Relaxation rate of a birth–death process with stimulated and spontaneous emission

A count n = 0, 1, 2, … rises by one at rate b(n) = 16n²/(n² + 36) + 0.25(n + 1) (cooperative self-activation + stimulated and spontaneous emission) and falls by one at rate d(n) = 3n (decay). Bound the generator's gap Δ, with no cut-off on n.

Bounds are rounded outwards (lower ones down, upper ones up), and the constant B in Hardy's inequality is rounded up. Percentages come from the printed bounds.

For any observable f, the differences f(n+1) − f(n) decay under a tridiagonal matrix whose row n is −d(n), a(n) = b(n) + d(n+1), −b(n+1). Constants drop out, so its lowest level is Δ. A positive trial vector with successive ratios v(n) gives Chen's Barta-type bound Δ ≥ inf κ(n), κ = a(n) − d(n)/v(n−1) − b(n+1)v(n).
With v = 1, κ = (11n⁴ + 22n³ + 803n² − 3816n + 12348)/[4(n² + 36)(n² + 2n + 37)], and runs 343/148, 1.58, 1.15, 267/260, 1.12, 319/244, …. Its least value is at n = 3, so Δ ≥ 267/260.
With v = 6/5, κ = (9n⁵ + 7n⁴ + 635n³ + 2149n² − 11844n + 56772)/[20(n² + 36)(n² + 2n + 37)], and runs 2.13, 1.61, 1.31, 84/65, 1.50, 1.86, …. Its least value is at n = 3, so Δ ≥ 84/65.

From π(n+1)/π(n) = b(n)/d(n+1), the equilibrium π runs 0.908, 0.076, 0.012, 0.0031, …, with median 0. Hardy's inequality gives Δ ≥ 1/(4B), where B is the largest product of a tail's probability and the resistance Σ1/(πb) between it and the median. From the unrounded π, the largest is 0.09235 × 4.407 for n ≥ 1. So Δ ≥ 1/(4 × 0.407) ≥ 0.614.

To force κ ≥ x, take p(n) = b(n+1)v(n) from the pivots p(n) = a(n) − x − b(n)d(n)/p(n−1). Long values of b, d and a are shown to five digits, but used unrounded:
n | b | d | a | p at x = 1.83, rounded down | at 1.84, up
0 | 0.25 | 0 | 3.25 | 1.42 | 1.41
1 | 69/74 | 3 | 513/74 | 3.13 | 3.11
2 | 2.35 | 6 | 11.35 | 5.01 | 4.98
3 | 4.2 | 9 | 16.2 | 6.82 | 6.77
4 | 321/52 | 12 | 1101/52 | 8.48 | 8.4
5 | 983/122 | 15 | 3179/122 | 9.97 | 9.83
6 | 9.75 | 18 | 30.75 | 11.3 | 11.1
7 | 954/85 | 21 | 2994/85 | 12.5 | 12.2
8 | 12.49 | 24 | 39.49 | – | 13.1
9 | 353/26 | 27 | 1133/26 | – | 13.8
10 | 987/68 | 30 | 3231/68 | – | 14.2
11 | 2407/157 | 33 | 8059/157 | – | 13.9
12 | 16.05 | 36 | 55.05 | – | 11.7
13 | 6843/410 | 39 | 58.690 | – | 1.22
14 | 2003/116 | 42 | 7223/116 | – | −534
As p(7) ≥ b(8), continue with v = 1. Then κ(8 + j) − 1.83 ≥ (23j⁴ + 782j³ + 11615j² + 55656j + 24300)/[25(j² + 16j + 100)(j² + 18j + 117)] ≥ 0, so Δ ≥ 1.83. The pivot −534 shows that a finite block has a level at or below 1.84, so Δ ≤ 1.84.

The same two tests, with x optimized:
pivots kept | tail v | Δ ≥ | Δ ≤ | width over the best upper bound | seconds
3 | 6/5 | 1.29 | 2.33 | 57% | 0.2
5 | 8/7 | 1.768 | 2.07 | 16% | 0.2
8 | 1 | 1.8333 | 1.895 | 3.4% | 0.1
11 | 1 | 1.83503 | 1.8452 | 0.55% | 0.2
14 | 1 | 1.83552 | 1.83653 | 0.055% | 0.2
16 | 1 | 1.83556 | 1.83573 | 0.0093% | 0.2
19 | 1 | 1.83556 | 1.83558 | 0.0011% | 0.2

So 1.83556 ≤ Δ ≤ 1.83558, a width of 0.0011% of the upper bound. Hardy reaches 33% of that bound, and v = 6/5 reaches 70%. The test function n has ⟨b⟩/Var n ≈ 0.352/0.183, about 1.05 times that bound (uncertified).